Which orbitals need the T2′ condition

Example 1: CoH₂⁻ (triplet), in 6-31G

CoH₂⁻, linear at the metal. Its nuclei are fixed at these points, in Å:
Co 0 0 0
H2 0 0 1.55
H3 0 0 −1.55
We keep 12 electrons in 22 localized ROHF/6-31G orbitals of the triplet, and freeze 18 core electrons. Filled in Hartree–Fock: 1 = d(Co), 2 = d′(Co), 3 = sd(Co), 4 = σ(Co–H2), 5 = σ(Co–H3). Half filled: 6 = d′′(Co), 7 = d′′′(Co). Empty: 8 = σ*(H2–Co–H3). Outer (empty, and beyond the valence shells): 9–20 = s, px, py, pz, px′, py′, pz′, dxy, dyz, dz², dxz, dx²−y² on Co; 21 = s on H2; 22 = s on H3.

H is the Hamiltonian in these orbitals, defined by its integrals rounded to doubles, and E₀ is its lowest triplet energy, in this finite basis and not the continuum. Energies are in millihartree, measured from the Hartree–Fock energy, rounded to −1382.22675 hartree. Hartree–Fock means the solution that our iterations reach, which need not be the lowest. Bounds are proved, rounding errors included, and other numbers are only computed. The bounds are rounded outwards, and the windows between them come from the printed numbers, as do percentages. A solve can stop short of its optimum, usually by under 0.1 millihartree, so two solves of the same program can differ slightly.

A lower bound L comes from a semidefinite program that writes H − L as a sum of squares, plus terms that vanish at this electron number and spin. The P, Q and G conditions supply the squares O†O in which O is a sum of terms a_p a_q (P), of terms a†_p a†_q (Q), or of terms a†_p a_q and a constant (G). The T2′ condition supplies (C + u)†(C + u) + (C + v)(C + v)†, whose three-body parts cancel. Here C is a sum of cubic terms a†_p a_q a_r, and u and v are sums of single annihilators. We take the state with S_z = S, and use the terms of T2′ that change S_z by ½. The dual program minimizes the energy over one- and two-electron density matrices that give the vanishing terms a zero mean and no allowed square a negative one. No real state need have these relaxed density matrices. A square's mean is a quadratic form in its coefficients, so each condition says that this form's matrix has no negative eigenvalue. To write it, we normal-order the terms with respect to Hartree–Fock, and count distinct products of spin-orbital operators as orthonormal.

An upper bound comes from a trial state, for which we try two or more choices of orbitals and starting point, suggested by a rough solve with T2′, and keep the most promising. Apart from the bound, we compute the state's second-order perturbation correction, from a random sample of its terms if there are too many to sum.

A selected-CI trial state of about 1 million determinants in natural orbitals gives E₀ ≤ −209.3, and second-order perturbation theory would lower its energy by 0.84. P, Q and G give E₀ ≥ −287.3, so the window between the bounds is 78.0 wide.

The whole T2′ matrix has rows for 22³ = 10648 index triples pqr. It gives E₀ ≥ −215.2, a window of 5.9. To see which orbitals it needs, we now allow only the triples with all three indices in a set A, and let u and v range over all orbitals. Each round tries adding each group of orbitals to A, and keeps the change that gains most. Where two tries are the same up to symmetry, we may solve just one. We stop once we have 94% of the whole matrix's gain or 70% of its triples, or when only one group is left. A group's change in occupation is the sum of |occupation − Hartree–Fock occupation| over its orbitals.
group | orbitals | change in occupation in the trial state | in the relaxed density matrices of P, Q and G
filled(Co) | 1–3 | 1.195 | 1.404
σ(Co–H2) | 4 | 0.044 | 0.092
σ(Co–H3) | 5 | 0.044 | 0.092
half-filled(Co) | 6, 7 | 0.998 | 0.850
σ(H2–Co–H3) | 8 | 0.116 | 0.148
outer s(Co) | 9 | 0.029 | 0.041
outer p(Co) | 10–15 | 0.080 | 0.476
outer d(Co) | 16–20 | 0.041 | 0.051
outer(H2) | 21 | 0.009 | 0.010
outer(H3) | 22 | 0.009 | 0.010

Before trying a change, we find the lowest and the fifth-lowest eigenvalue of the enlarged T2′ matrix at the present relaxed density matrices, in thousandths. A negative eigenvalue is a violation, and any above −0.05 is shown as 0. We also find the excess pair energy: how much lower the relaxed density matrices put the mean of H's double excitations ij → ab, from occupied to empty orbitals, than the trial state does. It counts the excitations whose four indices would contain an allowed triple for the first time. We leave it out where it is negligible for every change, and altogether if the relaxed one-electron density matrix, with either none or all of the triples, is far from the trial state's.

We start with filled(Co) and half-filled(Co), where the trial state changes the occupations most. That allows 5³ = 125 triples and gives E₀ ≥ −282.4, a window of 73.1.

Round 1, with A = {1–3, 6, 7}.
change | new triples | lowest eigenvalue | fifth | excess pair energy
σ(Co–H2) | 91 | −8.0 | −0.9 | 0.0
σ(Co–H3) | 91 | −7.9 | −0.9 | 0.0
σ(H2–Co–H3) | 91 | −34.1 | −14.8 | 1.2
outer s(Co) | 91 | −2.5 | 0 | 0.3
outer p(Co) | 1206 | −36.3 | −12.6 | 8.7
outer d(Co) | 875 | −5.0 | −3.5 | 17.8
outer(H2) | 91 | −0.4 | 0 | −0.2
outer(H3) | 91 | −0.4 | 0 | −0.2
Gains (here and below, from the unrounded bounds), largest first: outer d(Co) 3.6, outer p(Co) 2.2, σ(H2–Co–H3) 2.1, σ(Co–H2) 0.37, σ(Co–H3) 0.37, outer s(Co) 0.13, outer(H2) 0.02, outer(H3) 0.02.
We add outer d(Co), which allows 10³ = 1000 triples and gives E₀ ≥ −278.8, a window of 69.5.

Round 2, with A = {1–3, 6, 7, 16–20}.
change | new triples | lowest eigenvalue | fifth | excess pair energy
σ(Co–H2) | 331 | −8.2 | −2.9 | 2.9
σ(Co–H3) | 331 | −8.2 | −2.9 | 2.9
σ(H2–Co–H3) | 331 | −30.6 | −15.4 | 0.6
outer s(Co) | 331 | −3.3 | −1.7 | 0.2
outer p(Co) | 3096 | −34.8 | −15.0 | 10.3
outer(H2) | 331 | −0.5 | −0.1 | 0.0
outer(H3) | 331 | −0.5 | −0.1 | 0.0
Gains, largest first: σ(H2–Co–H3) 8.3, outer p(Co) 5.9, σ(Co–H2) 2.3, σ(Co–H3) 2.3, outer s(Co) 1.8, outer(H2) 0.18, outer(H3) 0.18.
We add σ(H2–Co–H3), which allows 11³ = 1331 triples and gives E₀ ≥ −270.5, a window of 61.2.

Round 3, with A = {1–3, 6–8, 16–20}.
change | new triples | lowest eigenvalue | fifth | excess pair energy
σ(Co–H2) | 397 | −12.2 | −5.1 | 6.5
σ(Co–H3) | 397 | −12.2 | −5.1 | 6.5
outer s(Co) | 397 | −6.1 | −3.2 | 1.1
outer p(Co) | 3582 | −39.7 | −25.6 | 11.4
outer(H2) | 397 | −0.7 | −0.2 | −0.1
outer(H3) | 397 | −0.7 | −0.2 | −0.1
Gains, largest first: outer p(Co) 11.2, σ(Co–H2) 5.6, σ(Co–H3) 5.6, outer s(Co) 4.2, outer(H2) 0.37, outer(H3) 0.37.
We add outer p(Co), which allows 17³ = 4913 triples and gives E₀ ≥ −259.3, a window of 50.0.

Round 4, with A = {1–3, 6–8, 10–20}.
change | new triples | lowest eigenvalue | fifth | excess pair energy
σ(Co–H2) | 919 | −19.7 | −8.5 | 6.1
σ(Co–H3) | 919 | −19.7 | −8.5 | 6.1
outer s(Co) | 919 | −11.2 | −6.7 | 1.9
outer(H2) | 919 | −1.5 | −0.7 | 0.0
outer(H3) | 919 | −1.5 | −0.7 | 0.0
Gains, largest first: σ(Co–H2) 11.3, σ(Co–H3) 11.3, outer s(Co) 8.7, outer(H2) 1.0, outer(H3) 1.0.
We add σ(Co–H2), which allows 18³ = 5832 triples and gives E₀ ≥ −248.0, a window of 38.7.

Round 5, with A = {1–4, 6–8, 10–20}.
change | new triples | lowest eigenvalue | fifth | excess pair energy
σ(Co–H3) | 1027 | −26.1 | −14.6 | 5.5
outer s(Co) | 1027 | −11.5 | −6.6 | 1.8
outer(H2) | 1027 | −2.7 | −1.7 | 0.4
outer(H3) | 1027 | −1.7 | −1.2 | 0.0
Gains, largest first: σ(Co–H3) 16.5, outer s(Co) 9.7, outer(H2) 1.9, outer(H3) 1.5.
We add σ(Co–H3), which allows 19³ = 6859 triples and gives E₀ ≥ −231.5, a window of 22.2.

Round 6, with A = {1–8, 10–20}.
change | new triples | lowest eigenvalue | fifth | excess pair energy
outer s(Co) | 1141 | −10.5 | −5.5 | 1.2
outer(H2) | 1141 | −2.7 | −1.7 | 0.6
outer(H3) | 1141 | −2.7 | −1.7 | 0.7
Gains, largest first: outer s(Co) 9.9, outer(H2) 2.7, outer(H3) 2.7.
We add outer s(Co), which allows 20³ = 8000 triples and gives E₀ ≥ −221.6, a window of 12.3.

So 75% of the triples gain 65.7 of the possible 72.1, or 91%.

Example 2: H₂P···H···H with H1 2.09 Å from P and 0.82 Å from H5 (doublet), in 6-31+G

The definitions and methods carry over from above, with every symbol now referring to this example.

The reacting complex H₂P···H···H, with H1 2.09 Å from P and 0.82 Å from H5, in a straight line. Its nuclei are fixed at these points, in Å:
H1 1.835 −0.005 0
P −0.252 −0.114 0
H3 −0.357 0.841 1
H4 −0.357 0.841 −1
H5 2.654 0.038 0
We keep 9 electrons in 20 localized ROHF/6-31+G orbitals of the doublet, and freeze 10 core electrons. Filled in Hartree–Fock: 1 = σ(H1–H5), 2 = sp(P), 3 = σ(P–H3), 4 = σ(P–H4). Half filled: 5 = p(P). Empty: 6 = σ*(H1–H5), 7 = σ*(P–H3), 8 = σ*(P–H4). Outer (empty, and beyond the valence shells): 9 = s on H1; 10–17 = s, s′, px, py, pz, px′, py′, pz′ on P; 18 = s on H3; 19 = s on H4; 20 = s on H5.

H is the Hamiltonian in these orbitals, defined by its integrals rounded to doubles, and E₀ is its lowest doublet energy, in this finite basis and not the continuum. Energies are in millihartree, measured from the Hartree–Fock energy, rounded to −342.91493 hartree.

A selected-CI trial state of about 1 million determinants in localized orbitals gives E₀ ≤ −94.7, and second-order perturbation theory would lower its energy by 0.01. P, Q and G give E₀ ≥ −112.4, so the window between the bounds is 17.7 wide.

The whole T2′ matrix has rows for 20³ = 8000 index triples pqr. It gives E₀ ≥ −95.1, a window of 0.4. To see which orbitals it needs, we now allow only the triples with at least two indices in a set A, and let u and v range over all orbitals. Each round tries adding each group of orbitals to A, and also loosening the rule so that a triple needs one index fewer in A, and keeps the change that gains most per new triple.
group | orbitals | change in occupation in the trial state | in the relaxed density matrices of P, Q and G
σ(H1–H5) | 1, 6 | 0.066 | 0.075
sp(P) | 2 | 0.028 | 0.048
P–H bonds | 3, 4, 7, 8 | 0.128 | 0.153
p(P) | 5 | 0.002 | 0.000
outer(H1) | 9 | 0.003 | 0.003
outer(P) | 10–17 | 0.023 | 0.038
outer(H3) | 18 | 0.003 | 0.004
outer(H4) | 19 | 0.003 | 0.004
outer(H5) | 20 | 0.003 | 0.003

We start with P–H bonds, where the trial state changes the occupations most. That allows 4³ + 3·4²·16 = 832 triples and gives E₀ ≥ −108.5, a window of 13.8.

Round 1, with A = {3, 4, 7, 8}.
change | new triples | lowest eigenvalue | fifth | excess pair energy
σ(H1–H5) | 896 | −5.8 | −4.8 | 1.8
sp(P) | 418 | −3.8 | −3.3 | 2.2
p(P) | 418 | −4.8 | −3.1 | 0.9
outer(H1) | 418 | −0.4 | −0.3 | 0.4
outer(P) | 4352 | −5.1 | −3.2 | 2.8
outer(H3) | 418 | −1.1 | −0.7 | 0.1
outer(H4) | 418 | −1.1 | −0.7 | 0.1
outer(H5) | 418 | −0.4 | −0.2 | 0.2
looser rule | 3072 | −8.9 | −7.0 | 2.0
Gains (here and below, from the unrounded bounds), largest first: looser rule 8.5, outer(P) 5.5, sp(P) 3.5, p(P) 2.6, σ(H1–H5) 2.2, outer(H3) 0.76, outer(H4) 0.76, outer(H1) 0.26, outer(H5) 0.08.
We add sp(P), which allows 5³ + 3·5²·15 = 1250 triples and gives E₀ ≥ −105.0, a window of 10.3.

Round 2, with A = {2–4, 7, 8}.
change | new triples | lowest eigenvalue | fifth | excess pair energy
σ(H1–H5) | 1004 | −6.6 | −4.9 | 1.5
p(P) | 478 | −4.0 | −2.7 | 1.1
outer(H1) | 478 | −0.5 | −0.4 | 0.3
outer(P) | 4496 | −4.4 | −3.1 | 1.2
outer(H3) | 478 | −1.2 | −0.8 | 0.1
outer(H4) | 478 | −1.2 | −0.8 | 0.1
outer(H5) | 478 | −0.4 | −0.2 | 0.2
looser rule | 3375 | −6.9 | −5.1 | 1.3
Gains, largest first: looser rule 7.5, outer(P) 5.0, p(P) 4.1, σ(H1–H5) 2.9, outer(H3) 0.83, outer(H4) 0.83, outer(H1) 0.33, outer(H5) 0.14.
We add p(P), which allows 6³ + 3·6²·14 = 1728 triples and gives E₀ ≥ −100.9, a window of 6.2.

Round 3, with A = {2–5, 7, 8}.
change | new triples | lowest eigenvalue | fifth | excess pair energy
σ(H1–H5) | 1088 | −7.4 | −4.3 | 1.2
outer(H1) | 526 | −0.5 | −0.4 | 0.3
outer(P) | 4544 | −3.2 | −2.1 | 0.6
outer(H3) | 526 | −1.1 | −0.7 | 0.0
outer(H4) | 526 | −1.1 | −0.7 | 0.0
outer(H5) | 526 | −0.5 | −0.4 | 0.2
looser rule | 3528 | −4.4 | −3.4 | 0.5
Gains, largest first: looser rule 4.8, outer(P) 3.4, σ(H1–H5) 3.0, outer(H3) 0.69, outer(H4) 0.69, outer(H1) 0.44, outer(H5) 0.28.
We add σ(H1–H5), which allows 8³ + 3·8²·12 = 2816 triples and gives E₀ ≥ −97.8, a window of 3.1.

Round 4, with A = {1–8}.
change | new triples | lowest eigenvalue | fifth
outer(H1) | 586 | −0.3 | −0.2
outer(P) | 4352 | −2.2 | −1.3
outer(H3) | 586 | −1.0 | −0.6
outer(H4) | 586 | −1.0 | −0.6
outer(H5) | 586 | −0.4 | −0.2
looser rule | 3456 | −2.2 | −1.6
Gains, largest first: looser rule 2.7, outer(P) 2.1, outer(H3) 0.60, outer(H4) 0.60, outer(H1) 0.35, outer(H5) 0.29.
We add outer(H3), which allows 9³ + 3·9²·11 = 3402 triples and gives E₀ ≥ −97.2, a window of 2.5.

Round 5, with A = {1–8, 18}.
change | new triples | lowest eigenvalue | fifth
outer(H1) | 598 | −0.3 | −0.2
outer(P) | 4112 | −1.9 | −1.0
outer(H4) | 598 | −0.9 | −0.6
outer(H5) | 598 | −0.4 | −0.2
looser rule | 3267 | −1.9 | −1.1
Gains, largest first: looser rule 2.1, outer(P) 1.8, outer(H4) 0.58, outer(H1) 0.34, outer(H5) 0.30.
We add outer(H4), which allows 10³ + 3·10²·10 = 4000 triples and gives E₀ ≥ −96.6, a window of 1.9.

Round 6, with A = {1–8, 18, 19}.
change | new triples | lowest eigenvalue | fifth
outer(H1) | 598 | −0.3 | −0.2
outer(P) | 3776 | −1.5 | −0.7
outer(H5) | 598 | −0.4 | −0.2
looser rule | 3000 | −1.5 | −0.8
Gains, largest first: outer(P) 1.5, looser rule 1.5, outer(H1) 0.33, outer(H5) 0.31.
We add outer(H1), which allows 11³ + 3·11²·9 = 4598 triples and gives E₀ ≥ −96.3, a window of 1.6.

Round 7, with A = {1–9, 18, 19}.
change | new triples | lowest eigenvalue | fifth
outer(P) | 3344 | −1.3 | −0.6
outer(H5) | 586 | −0.4 | −0.1
looser rule | 2673 | −1.3 | −0.7
Gains, largest first: looser rule 1.2, outer(P) 1.2, outer(H5) 0.26.
We loosen the rule to at least one index in A, which allows 20³ − 9³ = 7271 triples and gives E₀ ≥ −95.1, a window of 0.4.

So 91% of the triples gain 17.3 of the possible 17.3, or 100%.

Example 3: BH⁻ at 1.75 Å (doublet), in 6-31G*

The definitions and methods carry over from above, with every symbol now referring to this example.

BH⁻, with its nuclei 1.75 Å apart along z. We keep 5 electrons in 15 localized ROHF/6-31G* orbitals of the doublet, and freeze 2 core electrons. Filled in Hartree–Fock: 1 = s(B), 2 = σ(B–H). Half filled: 3 = px(B). Empty: 4 = py(B), 5 = σ*(B–H). Outer (empty, and beyond the valence shells): 6–14 = s, px, py, pz, dxy, dyz, dz², dxz, dx²−y² on B; 15 = s on H.

H is the Hamiltonian in these orbitals, defined by its integrals rounded to doubles, and E₀ is its lowest doublet energy, in this finite basis and not the continuum. Energies are in millihartree, measured from the Hartree–Fock energy, rounded to −25.03479 hartree.

A selected-CI trial state of about 11,000 determinants in localized orbitals gives E₀ ≤ −84.30, and second-order perturbation theory would lower its energy by less than 0.01. P, Q and G give E₀ ≥ −97.07, so the window between the bounds is 12.77 wide.

The whole T2′ matrix has rows for 15³ = 3375 index triples pqr. It gives E₀ ≥ −85.02, a window of 0.72. To see which orbitals it needs, we now allow only the triples with at least two indices in a set A, and let u and v range over all orbitals. Each round tries adding each group of orbitals to A, and also loosening the rule so that a triple needs one index fewer in A, and keeps the change that gains most per new triple.
group | orbitals | change in occupation in the trial state | in the relaxed density matrices of P, Q and G
s(B) | 1 | 0.095 | 0.119
σ(B–H) | 2, 5 | 0.129 | 0.164
px(B) | 3 | 0.009 | 0.465
py(B) | 4 | 0.062 | 0.531
outer s(B) | 6 | 0.008 | 0.009
outer p(B) | 7–9 | 0.013 | 0.023
outer d(B) | 10–14 | 0.013 | 0.016
outer(H) | 15 | 0.004 | 0.005

Round 1, with A empty.
change | new triples | lowest eigenvalue | fifth
s(B) | 43 | 0 | 0
σ(B–H) | 164 | −4.9 | −1.5
px(B) | 43 | 0 | 0
py(B) | 43 | 0 | 0
outer s(B) | 43 | 0 | 0
outer p(B) | 351 | 0 | 0
outer d(B) | 875 | −0.5 | −0.5
outer(H) | 43 | 0 | 0
Gains (here and below, from the unrounded bounds), largest first: outer d(B) 0.63, σ(B–H) 0.21, s(B) 0.00, px(B) 0.00, py(B) 0.00, outer s(B) 0.00, outer p(B) 0.00, outer(H) 0.00.
We add σ(B–H), which allows 2³ + 3·2²·13 = 164 triples and gives E₀ ≥ −96.86, a window of 12.56.

Round 2, with A = {2, 5}.
change | new triples | lowest eigenvalue | fifth
s(B) | 187 | −8.5 | −3.9
px(B) | 187 | −3.3 | −1.8
py(B) | 187 | −3.4 | −1.9
outer s(B) | 187 | −1.0 | −0.6
outer p(B) | 711 | −2.6 | −1.3
outer d(B) | 1355 | −2.6 | −1.3
outer(H) | 187 | −1.4 | −0.6
looser rule | 1014 | −13.8 | −9.3
Gains, largest first: looser rule 4.3, outer d(B) 1.9, s(B) 1.7, py(B) 0.64, px(B) 0.62, outer p(B) 0.57, outer(H) 0.24, outer s(B) 0.14.
We add s(B), which allows 3³ + 3·3²·12 = 351 triples and gives E₀ ≥ −95.15, a window of 10.85.

Round 3, with A = {1, 2, 5}.
change | new triples | lowest eigenvalue | fifth
px(B) | 241 | −9.2 | −1.7
py(B) | 241 | −4.1 | −1.7
outer s(B) | 241 | −0.8 | −0.6
outer p(B) | 837 | −2.5 | −1.4
outer d(B) | 1505 | −2.0 | −1.5
outer(H) | 241 | −1.0 | −0.5
looser rule | 1296 | −18.5 | −9.1
Gains, largest first: looser rule 7.8, outer d(B) 3.6, outer p(B) 2.1, py(B) 1.5, px(B) 1.5, outer(H) 0.41, outer s(B) 0.39.
We add py(B), which allows 4³ + 3·4²·11 = 592 triples and gives E₀ ≥ −93.62, a window of 9.32.

Round 4, with A = {1, 2, 4, 5}.
change | new triples | lowest eigenvalue | fifth
px(B) | 283 | −11.0 | −5.7
outer s(B) | 283 | −1.7 | −0.7
outer p(B) | 927 | −5.8 | −1.7
outer d(B) | 1595 | −2.5 | −1.4
outer(H) | 283 | −1.3 | −0.7
looser rule | 1452 | −13.8 | −6.1
Gains, largest first: looser rule 8.0, px(B) 6.0, outer d(B) 3.6, outer p(B) 2.3, outer(H) 0.56, outer s(B) 0.50.
We add px(B), which allows 5³ + 3·5²·10 = 875 triples and gives E₀ ≥ −87.66, a window of 3.36.

Round 5, with A = {1–5}.
change | new triples | lowest eigenvalue | fifth
outer s(B) | 313 | −2.3 | −0.6
outer p(B) | 981 | −2.5 | −0.7
outer d(B) | 1625 | −0.7 | −0.4
outer(H) | 313 | −1.3 | −0.6
looser rule | 1500 | −3.5 | −1.2
Gains, largest first: looser rule 2.5, outer p(B) 1.6, outer s(B) 1.2, outer d(B) 1.1, outer(H) 0.75.
We add outer s(B), which allows 6³ + 3·6²·9 = 1188 triples and gives E₀ ≥ −86.48, a window of 2.18.

Round 6, with A = {1–6}.
change | new triples | lowest eigenvalue | fifth
outer p(B) | 999 | −0.5 | −0.3
outer d(B) | 1595 | −0.6 | −0.4
outer(H) | 331 | −1.0 | −0.4
looser rule | 1458 | −1.5 | −0.6
Gains, largest first: looser rule 1.4, outer d(B) 0.92, outer p(B) 0.71, outer(H) 0.60.
We add outer(H), which allows 7³ + 3·7²·8 = 1519 triples and gives E₀ ≥ −85.88, a window of 1.58.

Round 7, with A = {1–6, 15}.
change | new triples | lowest eigenvalue | fifth
outer p(B) | 981 | −0.4 | −0.2
outer d(B) | 1505 | −0.5 | −0.2
looser rule | 1344 | −0.7 | −0.3
Gains, largest first: looser rule 0.81, outer d(B) 0.73, outer p(B) 0.56.
We loosen the rule to at least one index in A, which allows 15³ − 8³ = 2863 triples and gives E₀ ≥ −85.07, a window of 0.77.

So 85% of the triples gain 12.00 of the possible 12.05, or 100%.